# A lower bound from separate bonds, with squares for the couplings between them: 8 electrons in 6 orbitals of the cation O[C+]=CO

The cation C₂H₃O₂⁺ (SMILES O[C+]=CO, with its heavy atoms numbered from the left). Bond lengths in Å: C2–C3 1.29; C3–H6 1.11. We keep 8 electrons in 6 atom-centred combinations of RHF/cc-pVDZ orbitals, and freeze the other 22. They are 1 = sp(O4), 2 = sp(C3→H6), 3 = s(H6), 4 = p(O4), 5 = p(C2), 6 = px(C3). Only the Coulomb integrals (pp|qq) and the larger exchange integrals (pq|pq) are kept, and the mean field of the others is included in h. Off-diagonal elements of h that are smaller than 20 millihartree are dropped.

H = Σ h_pq E_pq + ½ Σ (pq|rs) (E_pq E_rs − δ_qr E_ps), where E_pq = a†_p↑ a_q↑ + a†_p↓ a_q↓. It is defined by these rounded integrals, in millihartree, with h_pq = h_qp and (pq|rs) = (qp|rs) = (rs|pq). Any others are zero.
h11 = −4273, h22 = −3560, h33 = −2687, h44 = −4010, h55 = −2556, h66 = −3347, h12 = −80, h13 = 25, h23 = −388, h45 = 30, h46 = −144, h56 = −185
(11|11) = 897, (11|22) = 325, (11|33) = 250, (11|44) = 728, (11|55) = 199, (11|66) = 322, (22|22) = 800, (22|33) = 495, (22|44) = 338, (22|55) = 346, (22|66) = 619, (33|33) = 793, (33|44) = 246, (33|55) = 251, (33|66) = 376, (44|44) = 799, (44|55) = 214, (44|66) = 350, (55|55) = 641, (55|66) = 354, (66|66) = 635
(14|14) = 88, (26|26) = 64

Proved bounds are rounded outwards, the gaps between them come from the printed numbers, and a number after “at most” is rounded up. Means, estimates and other approximate numbers below are rounded one at a time, so a list of them can miss its exact total in the last digit, and one that shows as zero may just be small. The bounds and gains that are used to compare choices come from unrounded coefficients, so a proof with rounded ones can differ from them. Choices that are combined are tuned again together, so their gains do not simply add.

The aim is to bound the lowest energy E of 8 electrons from below, while solving nothing larger than two orbitals. Write E12 for E_pq with p = 1 and q = 2, n1 = E11, T12 = E12 + E21, d1 = n1 (n1 − 1)/2 for double occupation, and |X|² = X†X.

An exchange integral K = (pq|pq) contributes −½ K n_p n_q − 2K S_p·S_q + K P_pq to H, where S_p is the spin in orbital p and P_pq = (E_pq² + E_qp²)/2 moves a pair. Between fragments, count its first term as part of the Coulomb repulsion.

## Choosing the fragments

Keep together pairs of orbitals that form bonds in the Hartree–Fock state, and give each fragment the number of electrons that it has there, rounded:
A: orbital 1, with two electrons
B: orbitals 2 and 3, joined by h23 = −388, with two electrons
C: orbital 4, with two electrons
F: orbitals 5 and 6, joined by h56 = −185, with two electrons
Solving each bond in the mean field of the rest gives occupations near m = (2, 1.2, 0.8, 2, 1.1, 0.9). The potential that these put on each orbital from the other fragments is (2466.7, 2234.9, 1606.5, 2520.8, 1442, 2349.2). Measure each fragment's excess of electrons Q, and each bond's dipole D, from them:
QA = n1 − 2, QB = n2 + n3 − 2, QC = n4 − 2, QF = n5 + n6 − 2
DB = (n2 − n3)/2 − 0.2, DF = (n5 − n6)/2 − 0.1

Then, with the mean field's double counting as the constant,
H = −8821.28 + HA + HB + HC + HF + W − 80 T12 + 25 T13 + 30 T45 − 144 T46 − 176 S1·S4 + 88 P14 − 128 S2·S6 + 64 P26
HA = −1806.3 n1 + 897 d1
HB = −1325.1 n2 − 1080.5 n3 + 800 d2 + 793 d3 + 495 n2 n3 − 388 T23
HC = −1489.2 n4 + 799 d4
HF = −1114 n5 − 997.8 n6 + 641 d5 + 635 d6 + 354 n5 n6 − 185 T56
W = 287.5 QA QB + 684 QA QC + 260.5 QA QF + 75 QA DB − 123 QA DF + 292 QB QC + 390 QB QF − 183 QB DF + 282 QC QF + 92 QC DB − 136 QC DF + 153 QF DB − 116 DB DF

## A trial state

Each bond's lowest singlet comes from a 3 × 3 matrix. With the electrons created in the order of their orbitals, up before down, the fragments' states are close to
φA = |2⟩, with ⟨HA⟩ ≈ −2715.6
φB = 50|20⟩ + 46|↑↓⟩ − 46|↓↑⟩ + 30|02⟩, with ⟨HB⟩ ≈ −2575.2 and ⟨DB²⟩ ≈ 0.40
φC = |2⟩, with ⟨HC⟩ ≈ −2179.4
φF = 43|20⟩ + 50|↑↓⟩ − 50|↓↑⟩ + 28|02⟩, with ⟨HF⟩ ≈ −2019.8 and ⟨DF²⟩ ≈ 0.33
From the unrounded means, their product Φ has an energy of about −18311.3. Mixing in a little of what the couplings do to it, in amounts that are tuned numerically with the whole of H, gives
ψ = (1 + 0.07 DB DF + 0.07 E21 − 0.03 E31 − 0.09 E54 + 0.27 E64) Φ
and summing exactly over its determinants shows that E ≤ −18388.3.

## A first bound

Each T lies between −2 and 2, so the hops between fragments contribute at least −558. Each P_pq − 2 S_p·S_q is at least −1, as its two parts act on different occupations, so the exchange contributes at least −152. W has only cross terms, and since 2xy ≥ −x² − y², it becomes a sum of squares once enough of each Q² and D² is added. What is added is subtracted from that fragment's Hamiltonian. The amounts are tuned numerically. A Q² costs nothing so long as the fragment still prefers its own number of electrons, but a D² costs its mean value, so the tuning keeps those small.

Completing squares exactly, with the last Q eliminated, confirms that
W + 484 QA² + 457 QB² + 304 QC² + 319 QF² + 88 DB² + 109 DF² ≥ 0.
Subtract from each fragment's Hamiltonian all the terms that were added for it to complete squares, and also μQ, with μ = −381, which changes nothing as the Q add up to zero. Its lowest levels with each number of electrons, rounded down, are then these.

| fragment | 0 | 1 | 2 | 3 | 4 |
| --- | --- | --- | --- | --- | --- |
| A | −2698.0 | −2671.3 | −2715.6 | none | none |
| B | −2593.6 | −2468.2 | −2611.2 | −2324.5 | −2307.8 |
| C | −1978.0 | −2174.2 | −2179.4 | none | none |
| F | −2039.1 | −1975.2 | −2058.5 | −1978.3 | −2046.7 |

Adding the lowest of each gives E ≥ −8821.28 − 558 − 152 − 2715.6 − 2611.2 − 2179.4 − 2058.5 = −19095.98.

The lower bound is at most 707.7 below the upper bound. Evaluating each nonnegative part in ψ shows where that slack lies.

| part | slack |
| --- | --- |
| the bound on the hops | 426.0 |
| the bound on the exchange | 152.0 |
| the quadratic form | 112.1 |
| fragment A, above its lowest level | 0.3 |
| fragment B, above its lowest level | 3.5 |
| fragment C, above its lowest level | 0.6 |
| fragment F, above its lowest level | 13.0 |
| rounding of the total and of the rows above | 0.2 |

## What to improve

The couplings lower the energy from Φ to ψ by only about 77.0, as they act at second order, while this bound pays for them at first order. The cure is to use squares whose large part gives zero on Φ.

For the hops, it may help to use each bond's bonding and antibonding orbitals, which are nearly full and nearly empty unless the bond is stretched. Name them after the bond, with a star for antibonding. Before normalizing, simple ones are
B = (4, 3) and B* = (3, −4) on orbitals 2 and 3, with ⟨nB*⟩ ≈ 0.02 in φB
F = (4, 3) and F* = (3, −4) on orbitals 5 and 6, with ⟨nF*⟩ ≈ 0.07 in φF
Between the normalized orbitals, the hops are
−49 T(1, B) − 68 T(1, B*) − 62.4 T(4, F) + 133.2 T(4, F*)

With the best coefficients, better squares would gain this much (computed, not proved).

| better squares for | gain |
| --- | --- |
| the hops as they stand | 367.9 |
| the hops in terms of bonding and antibonding orbitals | 354.7 |
| the exchange | 135.8 |
| the dipoles | 68.3 |

Combined with the exchange and the dipoles, the two ways of treating the hops would gain about 581.1 and 565.7 in all, when tuned together. Treat the hops as they stand, the exchange and the dipoles.

Besides rounding, two things can make a proof fall short: its tuning leaves safety margins, and it doesn't split a coupling between two fragments if either unrounded part would be under a fifth of it.

## Squares for the charge transfer

Let [Q > 0] and [Q < 0] project on too many and too few electrons in the fragment of orbital p. Removing an electron from p either starts from Q > 0 or ends at Q < 0, so, summing over spin,
|α a_p [Q > 0] + τ a_q|²/α + |α′ a_p† [Q < 0] − τ a_q†|²/α′ = τ T_pq + α n_p [Q > 0] + (τ²/α) n_q + α′ (2 − n_p) [Q < 0] + (τ²/α′)(2 − n_q).
The terms with α and α′ act only on ionized fragments, whose levels have room to come down. A hop's coefficient can be split into a part τ for each of its ends, to use the room in both fragments. With tuned values, and rounding up,
−80 T12 + 190(2 − n1) [QA < 0] + 33.7(2 − n2) ≥ 0
25 T13 + 67(2 − n1) [QA < 0] + 9.4(2 − n3) ≥ 0
30 T45 + 28.6(2 − n4) [QC < 0] + 31.5(2 − n5) ≥ 0
−144 T46 + 221(2 − n4) [QC < 0] + 93.9(2 − n6) ≥ 0

## Squares for the exchange

The spin S_p of one orbital in a bond turns the bond's singlet into its triplet. So does the anti-Hermitian spin current S_pq − S_qp, where S_pq = ½ a_p† σ a_q with σ the Pauli matrices. A combination Y of the two annihilates the singlet if, apart from its sign, the current's coefficient is the covalent amplitude divided by the sum of the ionic ones. Rounding that gives
Y2 = S2 − 0.58(S23 − S32)

The spin of a filled or empty orbital gives zero on Φ as it is, so there Y_p = S_p. For a spin S_r in another fragment, summing over components, |α Y_p + ½ τ S_r|²/α = τ S_p·S_r + α |Y_p|² + (τ²/4α) S_r², and α can grow until an excited level of p's fragment comes down to its ground state. With tuned values, and rounding up,
−88 S1·S4 + 79.4 S1² + 24.4 S4² ≥ 0
−88 S1·S4 + 24.4 S4² + 79.4 S1² ≥ 0
−128 S2·S6 + 234|Y2|² + 17.6 S6² ≥ 0

Removing a pair from orbital p, with b_p = a_p↓ a_p↑, either starts from Q > 0 in its fragment or ends at Q < −1. With brackets for the projectors on these, and e_p = 1 − n_p + d_p for an empty orbital, the squares |α b_p [Q > 0] + τ b_q|²/α + |α′ b_p† [Q < −1] + τ b_q†|²/α′ give, after rounding up,
44 P14 + 73 e1 [QA < −1] + 26.6 e4 ≥ 0
44 P14 + 26.6 e4 [QC < −1] + 73 e1 ≥ 0
64 P26 + 102 d2 [QB > 0] + 40.2 d6 + 869 e2 [QB < −1] + 4.8 e6 ≥ 0

## Squares for the dispersion

Give half of each product of two dipoles to each of its bonds. The terms of W with a dipole are then Σ D V, where the fields are
VB = 75 QA + 92 QC + 153 QF − 58 DF
VF = −123 QA − 183 QB − 136 QC − 58 DB
D doesn't vanish on a bond's state φ, but the anti-Hermitian current E_pq − E_qp excites φ in nearly the same way. So R = D + y (E_pq − E_qp) nearly annihilates it, when y minimizes the length of Rφ:
RB = DB − 0.42(E23 − E32), with ⟨|RB|²⟩ ≈ 0.001 in φB
RF = DF − 0.35(E56 − E65), with ⟨|RF|²⟩ ≈ 0.004 in φF
The current drops out of the cross term of the square w |R + V/2w|² = w |R|² + D V + V²/4w, because it commutes with V. That replaces D V by −V²/4w, a polarization energy, and subtracts w |R|² from the bond's Hamiltonian. So w can grow until that brings one of the bond's other levels down to φ. Tuning all the coefficients together gives w = 416 for B and w = 257 for F. What is left of W is its terms with two Q, which we call W′.

## The improved bound

Completing squares exactly, with the last Q eliminated, confirms that
W′ − VB²/1664 − VF²/1028 + 432 QA² + 360 QB² + 304 QC² + 159 QF² + 15 DB² + 7 DF² ≥ 0.
Subtract from each fragment's Hamiltonian all the terms that were added for it to complete squares, and also μQ, with μ = −97, which changes nothing as the Q add up to zero. Its lowest levels with each number of electrons, rounded down, are then these.

| fragment | 0 | 1 | 2 | 3 | 4 |
| --- | --- | --- | --- | --- | --- |
| A | −2582.0 | −2711.4 | −2715.6 | none | none |
| B | −2606.5 | −2227.5 | −2620.6 | −2615.3 | −2603.5 |
| C | −1962.4 | −2176.4 | −2179.4 | none | none |
| F | −1088.3 | −1720.9 | −2182.9 | −2179.0 | −2016.5 |

Adding the lowest of each gives E ≥ −8821.28 − 2715.6 − 2620.6 − 2179.4 − 2182.9 = −18519.78.

The lower bound is at most 131.5 below the upper bound. Evaluating each nonnegative part in ψ shows where that slack lies.

| part | slack |
| --- | --- |
| the squares for T12 | 16.2 |
| the squares for T13 | 7.3 |
| the squares for T45 | 11.9 |
| the squares for T46 | 27.6 |
| the squares for S1·S4 | 5.3 |
| the squares for P14 | 0.0 |
| the squares for S2·S6 | 8.6 |
| the squares for P26 | 7.6 |
| the square with RB | 1.1 |
| the square with RF | 3.0 |
| the quadratic form | 29.2 |
| fragment A, above its lowest level | 0.0 |
| fragment B, above its lowest level | 1.1 |
| fragment C, above its lowest level | 0.4 |
| fragment F, above its lowest level | 12.1 |
| rounding of the total and of the rows above | 0.1 |

## Result

So, rounding outwards, −18519.8 ≤ E ≤ −18388.3 is proved for this Hamiltonian. The window is 131.5 millihartree wide. Diagonalizing in floating point gives E ≈ −18394.9, which isn't part of the proof.

# The same method for 6 electrons in 5 orbitals of propiolactone with its C3–H7 bond stretched to 1.50 Å

Propiolactone (C₃H₄O₂, SMILES O=C1CCO1, with its heavy atoms numbered from the left), with its C3–H7 bond stretched from 1.09 to 1.50 Å. Bond lengths in Å: C2–C3 1.52. We keep 6 electrons in 5 atom-centred combinations of RHF/6-31G* orbitals, and freeze the other 32. They are 1 = sp(C2→C3), 2 = sp(C3→C2), 3 = p(O1), 4 = sp(C3→H7), 5 = s(H7). Only the Coulomb integrals (pp|qq) and the larger exchange integrals (pq|pq) are kept, and the mean field of the others is included in h. Off-diagonal elements of h that are smaller than 20 millihartree are dropped.

H = Σ h_pq E_pq + ½ Σ (pq|rs) (E_pq E_rs − δ_qr E_ps), where E_pq = a†_p↑ a_q↑ + a†_p↓ a_q↓. It is defined by these rounded integrals, in millihartree, with h_pq = h_qp and (pq|rs) = (qp|rs) = (rs|pq). Any others are zero.
h11 = −2410, h22 = −2415, h33 = −2213, h44 = −2287, h55 = −1741, h12 = −440, h13 = −137, h14 = −20, h15 = −34, h23 = 55, h24 = −50, h45 = −224
(11|11) = 843, (11|22) = 504, (11|33) = 367, (11|44) = 369, (11|55) = 231, (22|22) = 781, (22|33) = 245, (22|44) = 607, (22|55) = 308, (33|33) = 753, (33|44) = 206, (33|55) = 164, (44|44) = 715, (44|55) = 397, (55|55) = 719
(24|24) = 60

The aim is to bound the lowest energy E of 6 electrons from below, while solving nothing larger than two orbitals.

## Choosing the fragments

Keep together pairs of orbitals that form bonds in the Hartree–Fock state, and give each fragment the number of electrons that it has there, rounded:
A: orbitals 1 and 2, joined by h12 = −440, with two electrons
B: orbital 3, with two electrons
C: orbitals 4 and 5, joined by h45 = −224, with two electrons
Solving each bond in the mean field of the rest gives occupations near m = (1, 1, 2, 1.1, 0.9). The potential that these put on each orbital from the other fragments is (1347.8, 1401.9, 986.2, 1358, 867). Measure each fragment's excess of electrons Q, and each bond's dipole D, from them:
QA = n1 + n2 − 2, QB = n3 − 2, QC = n4 + n5 − 2
DA = (n1 − n2)/2, DC = (n4 − n5)/2 − 0.1

Then, with the mean field's double counting as the constant,
H = −3498.1 + HA + HB + HC + W − 137 T13 − 20 T14 − 34 T15 + 55 T23 − 50 T24 − 120 S2·S4 + 60 P24
HA = −1062.2 n1 − 1013.1 n2 + 843 d1 + 781 d2 + 504 n1 n2 − 440 T12
HB = −1226.8 n3 + 753 d3
HC = −929 n4 − 874 n5 + 715 d4 + 719 d5 + 397 n4 n5 − 224 T45
W = 306 QA QB + 371.25 QA QC + 203.5 QA DC + 185 QB QC + 122 QB DA + 42 QB DC − 142.5 QC DA − 131 DA DC

## A trial state

Each bond's lowest singlet comes from a 3 × 3 matrix. With the electrons created in the order of their orbitals, up before down, the fragments' states are close to
φA = 43|20⟩ + 50|↑↓⟩ − 50|↓↑⟩ + 41|02⟩, with ⟨HA⟩ ≈ −2310.8 and ⟨DA²⟩ ≈ 0.41
φB = |2⟩, with ⟨HB⟩ ≈ −1700.6
φC = 39|20⟩ + 50|↑↓⟩ − 50|↓↑⟩ + 32|02⟩, with ⟨HC⟩ ≈ −1723.4 and ⟨DC²⟩ ≈ 0.33
From the unrounded means, their product Φ has an energy of about −9232.8. Mixing in a little of what the couplings do to it, in amounts that are tuned numerically with the whole of H, gives
ψ = (1 + 0.07 DA DC + 0.15 E13 − 0.09 E23 + 0.02 E41 + 0.04 E42 + 0.02 E51) Φ
and summing exactly over its determinants shows that E ≤ −9281.1.

## A first bound

Each T lies between −2 and 2, so the hops between fragments contribute at least −592. Each P_pq − 2 S_p·S_q is at least −1, as its two parts act on different occupations, so the exchange contributes at least −60.

Completing squares exactly, with the last Q eliminated, confirms that
W + 512 QA² + 324 QB² + 363 QC² + 103 DA² + 102 DC² ≥ 0.
Subtract from each fragment's Hamiltonian all the terms that were added for it to complete squares, and also μQ, with μ = −144, which changes nothing as the Q add up to zero. Its lowest levels with each number of electrons, rounded down, are then these.

| fragment | 0 | 1 | 2 | 3 | 4 |
| --- | --- | --- | --- | --- | --- |
| A | −2336.0 | −2160.1 | −2354.9 | −2126.8 | −2270.6 |
| B | −1584.0 | −1694.8 | −1700.6 | none | none |
| C | −1741.1 | −1659.7 | −1760.0 | −1663.9 | −1749.1 |

Adding the lowest of each gives E ≥ −3498.1 − 592 − 60 − 2354.9 − 1700.6 − 1760 = −9965.6.

The lower bound is at most 684.5 below the upper bound.

| part | slack |
| --- | --- |
| the bound on the hops | 504.8 |
| the bound on the exchange | 60.0 |
| the quadratic form | 101.8 |
| fragment A, above its lowest level | 14.5 |
| fragment B, above its lowest level | 0.3 |
| fragment C, above its lowest level | 3.0 |
| rounding of the total and of the rows above | 0.1 |

## What to improve

The couplings lower the energy from Φ to ψ by only about 48.3, as they act at second order, while this bound pays for them at first order.

For the hops, it may help to use each bond's bonding and antibonding orbitals, which are nearly full and nearly empty unless the bond is stretched. Before normalizing, simple ones are
A = (1, 1) and A* = (1, −1) on orbitals 1 and 2, with ⟨nA*⟩ ≈ 0.02 in φA
C = (1, 1) and C* = (1, −1) on orbitals 4 and 5, with ⟨nC*⟩ ≈ 0.06 in φC
Between the normalized orbitals, the hops are
−(82/√2) T(A, 3) − (192/√2) T(A*, 3) − 52 T(A, C) − 18 T(A, C*) − 2 T(A*, C) + 32 T(A*, C*)

With the best coefficients, better squares would gain this much (computed, not proved).

| better squares for | gain |
| --- | --- |
| the hops as they stand | 399.2 |
| the hops in terms of bonding and antibonding orbitals | 495.6 |
| the exchange | 48.4 |
| the dipoles | 75.7 |

Combined with the exchange and the dipoles, the two ways of treating the hops would gain about 555.2 and 629.2 in all, when tuned together. Treat the hops in terms of bonding and antibonding orbitals, the exchange and the dipoles.

## Squares for the hops that Pauli's principle blocks

A hop τ T between two nearly full orbitals p and q can hardly act. Summing over spin, |α a_p† − τ a_q†|²/α = τ T_pq + α (2 − n_p) + (τ²/α)(2 − n_q), in which both new terms nearly vanish on Φ. Between two nearly empty orbitals, use |α a_p + τ a_q|²/α in the same way. With α tuned, and rounding up,
−(82/√2) T(A, 3) + 86.5(2 − nA) + 38.9(2 − n3) ≥ 0
−52 T(A, C) + 84.5(2 − nA) + 32(2 − nC) ≥ 0
32 T(A*, C*) + 39.2 nA* + 26.2 nC* ≥ 0

## Squares for the charge transfer

With tuned values, and rounding up,
−(83/√2) T(A*, 3) + 256 nA* [QA > 0] + 13.5 n3 + 126(2 − nA*) [QA < 0] + 27.4(2 − n3) ≥ 0
−(109/√2) T(A*, 3) + 294(2 − n3) [QB < 0] + 20.3(2 − nA*) ≥ 0
−6 T(A, C*) + 6.4 nA [QA > 0] + 5.7 nC* + 67(2 − nA) [QA < 0] + 0.6(2 − nC*) ≥ 0
−12 T(A, C*) + 68 nC* [QC > 0] + 2.2 nA + 80(2 − nC*) [QC < 0] + 1.8(2 − nA) ≥ 0
−2 T(A*, C) + 2.3 nC [QC > 0] + 1.8 nA* + 76(2 − nC) [QC < 0] + 0.1(2 − nA*) ≥ 0

## Squares for the exchange

The spin S_p of one orbital in a bond turns the bond's singlet into its triplet. So does the anti-Hermitian spin current S_pq − S_qp, where S_pq = ½ a_p† σ a_q with σ the Pauli matrices. A combination Y of the two annihilates the singlet if, apart from its sign, the current's coefficient is the covalent amplitude divided by the sum of the ionic ones. Rounding that gives
Y2 = S2 + 0.6(S12 − S21)
Y4 = S4 − 0.7(S45 − S54)

With tuned values, and rounding up,
−51 S2·S4 + 99|Y2|² + 6.6 S4² ≥ 0
−69 S2·S4 + 114|Y4|² + 10.5 S2² ≥ 0

Removing a pair from orbital p, with b_p = a_p↓ a_p↑, either starts from Q > 0 in its fragment or ends at Q < −1. With brackets for the projectors on these, and e_p = 1 − n_p + d_p for an empty orbital, the squares |α b_p [Q > 0] + τ b_q|²/α + |α′ b_p† [Q < −1] + τ b_q†|²/α′ give
28 P24 + 55 d2 [QA > 0] + 14.3 d4 + 371 e2 [QA < −1] + 2.2 e4 ≥ 0
32 P24 + 76 d4 [QC > 0] + 13.5 d2 + 562 e4 [QC < −1] + 1.9 e2 ≥ 0

## Squares for the dispersion

The terms of W with a dipole are then Σ D V, where the fields are
VA = 122 QB − 142.5 QC − 65.5 DC
VC = 203.5 QA + 42 QB − 65.5 DA
D doesn't vanish on a bond's state φ, but the anti-Hermitian current E_pq − E_qp excites φ in nearly the same way. So R = D + y (E_pq − E_qp) nearly annihilates it, when y minimizes the length of Rφ:
RA = DA − 0.42(E12 − E21), with ⟨|RA|²⟩ ≈ 0.000 in φA
RC = DC − 0.35(E45 − E54), with ⟨|RC|²⟩ ≈ 0.002 in φC
Tuning all the coefficients together gives w = 408 for A and w = 279 for C.

## The improved bound

Completing squares exactly, with the last Q eliminated, confirms that
W′ − VA²/1632 − VC²/1116 + 281 QA² + 80 QB² + 173 QC² + 10 DA² + 8 DC² ≥ 0.
Subtract from each fragment's Hamiltonian all the terms that were added for it to complete squares, and also μQ, with μ = −43, which changes nothing as the Q add up to zero. Its lowest levels with each number of electrons, rounded down, are then these.

| fragment | 0 | 1 | 2 | 3 | 4 |
| --- | --- | --- | --- | --- | --- |
| A | −2355.3 | −2366.6 | −2372.5 | −2368.2 | −2228.3 |
| B | −1126.6 | −1723.6 | −1727.6 | none | none |
| C | −1722.3 | −1670.0 | −1739.9 | −1736.3 | −1487.6 |

Adding the lowest of each gives E ≥ −3498.1 − 2372.5 − 1727.6 − 1739.9 = −9338.1.

The lower bound is at most 57.0 below the upper bound.

| part | slack |
| --- | --- |
| the squares for T(A, 3) | 3.7 |
| the squares for T(A*, 3) | 10.5 |
| the squares for T(A, C) | 3.1 |
| the squares for T(A, C*) | 5.5 |
| the squares for T(A*, C) | 0.3 |
| the squares for T(A*, C*) | 4.3 |
| the squares for S2·S4 | 9.1 |
| the squares for P24 | 7.9 |
| the square with RA | 0.7 |
| the square with RC | 2.1 |
| the quadratic form | 5.6 |
| fragment A, above its lowest level | 1.9 |
| fragment B, above its lowest level | 0.2 |
| fragment C, above its lowest level | 2.1 |

## Result

So −9338.1 ≤ E ≤ −9281.1 is proved for this Hamiltonian. The window is 57.0 millihartree wide. Diagonalizing in floating point gives E ≈ −9284.4, which isn't part of the proof.